Spectral gap of a quantum graph with twelve vertices and 13 wires

The wires are BD, HI, IL of length 1; AD, CF, HK of length 2; BC, FG, FH, IJ of length 3; AB, AC, DE of length 4. The Hamiltonian is −d²/dx², with ψ continuous and outgoing slopes that add up to zero at each vertex, so λ₁ = 0. Bound the gap λ₂. Does an extra wire raise it or lower it?

Bounds are rounded outwards (lower ones down, upper ones up). Percentages and ratios come from the printed bounds.

Cutting CF, DE, FG, FH, HI, HK, IJ or IL disconnects the graph, so rearrangement compares it only with an interval of the same length 33 (Nicaise): λ₂ ≥ π²/1089 ≥ 0.00906.

From above, take ψ linear on each wire, with A = −5, B = −5, C = −2, D = −6, E = −7, F = 3, G = 3, H = 8, I = 9, J = 10, K = 8, L = 9.

wire | ℓ | ∫ψ′² | ∫ψ | ∫ψ²
AB | 4 | 0 | −20 | 100
AC | 4 | 9/4 | −14 | 52
AD | 2 | 1/2 | −11 | 182/3
BC | 3 | 3 | −21/2 | 39
BD | 1 | 1 | −11/2 | 91/3
CF | 2 | 25/2 | 1 | 14/3
DE | 4 | 1/4 | −26 | 508/3
FG | 3 | 0 | 9 | 27
FH | 3 | 25/3 | 33/2 | 97
HI | 1 | 1 | 17/2 | 217/3
HK | 2 | 0 | 16 | 128
IJ | 3 | 1/3 | 57/2 | 271
IL | 1 | 0 | 9 | 81
all | 33 | 175/6 | 3/2 | 3397/3

With its mean removed, λ₂ ≤ (175/6)/(3397/3 − (3/2)²/33) = 3850/149459 ≤ 0.02576.

On all such functions, ∫ψ′² − 0.024∫ψ² has the diagonal (0.92, 1.519, 1.011, 1.694, 0.218, 1.103, 0.3093, 1.785, 2.293, 0.3093, 0.484, 0.992) and the off-diagonals −1.004 for ℓ = 1, −0.508 for ℓ = 2, −0.3453 for ℓ = 3 and −0.266 for ℓ = 4. Of its pivots 0.920, 1.44, 0.811, 0.207, −0.124, 1.56, 0.233, 1.68, 1.69, 0.239, 0.261, 0.015, one is negative, so these functions' gap exceeds 0.024. The rest of a general ψ vanishes at the vertices, adds its energy without a cross term, and costs at least π²/16. By Cauchy–Schwarz, 1/λ₂ ≤ 1/0.024 + 16/π², so λ₂ ≥ 0.02310. Dividing the wires into equal elements, the same two arguments give:

length | nodes | lower | upper | width/upper | time
1 | 32 | 0.024659 | 0.024722 | 0.25% | 2 ms
1/2 | 65 | 0.024667 | 0.024683 | 0.065% | 6 ms
1/4 | 131 | 0.0246695 | 0.0246735 | 0.016% | 10 ms
1/8 | 263 | 0.02467009 | 0.02467109 | 0.0041% | 50 ms

On a wire of length ℓ, a solution of energy k² is fixed by its end values, which allows an exact count. The number of levels below k² is Σ⌊kℓ/π⌋ plus the number of negative Gaussian pivots of the vertex matrix with diagonal Σ cot kℓ and off-diagonals −1/sin kℓ.

Here every kℓ is below π, so only the pivots count.

k | pivots, A to L | count
0.15706 | 5.83, 9.16, 5.13, 1.21, −1.02, 9.27, 1.44, 10.6, 10.8, 1.51, 1.64, 0.00022 | 1
0.15707 | 5.83, 9.16, 5.12, 1.21, −1.02, 9.27, 1.44, 10.6, 10.8, 1.51, 1.64, −6.3×10⁻⁵ | 2

The count alone gives 0.0246678 ≤ λ₂ ≤ 0.0246710, and its lower bound is 2.7 times the first one. The elements' best lower bound is sharper, so in all 0.02467009 ≤ λ₂ ≤ 0.0246710.

An extra wire adds both a connection and some length. The same count is repeated for four of the 66 pairs of vertices, starting where the trial ψ differs most.

added | ℓ | trial ψ at its vertices | new λ₂ ≥ | new λ₂ ≤ | change of midpoint
EJ | 1 | −7, 10 | 0.055924 | 0.055925 | +127%
EJ | 3 | −7, 10 | 0.049019 | 0.049020 | +99%
EJ | 8 | −7, 10 | 0.036735 | 0.036736 | +49%
BH | 1 | −5, 8 | 0.085255 | 0.085256 | +246%
BH | 3 | −5, 8 | 0.057803 | 0.057804 | +134%
BH | 8 | −5, 8 | 0.037089 | 0.037091 | +50%
FL | 1 | 3, 9 | 0.030740 | 0.030741 | +25%
FL | 3 | 3, 9 | 0.027509 | 0.027510 | +12%
FL | 8 | 3, 9 | 0.022540 | 0.022541 | −8.6%
BD | 1 | −5, −6 | 0.024244 | 0.024245 | −1.7%
BD | 3 | −5, −6 | 0.023108 | 0.023109 | −6.3%
BD | 8 | −5, −6 | 0.020831 | 0.020833 | −16%

Among these, the largest rise is 246%, for BH of length 1, and the largest fall is 16%, for BD of length 8.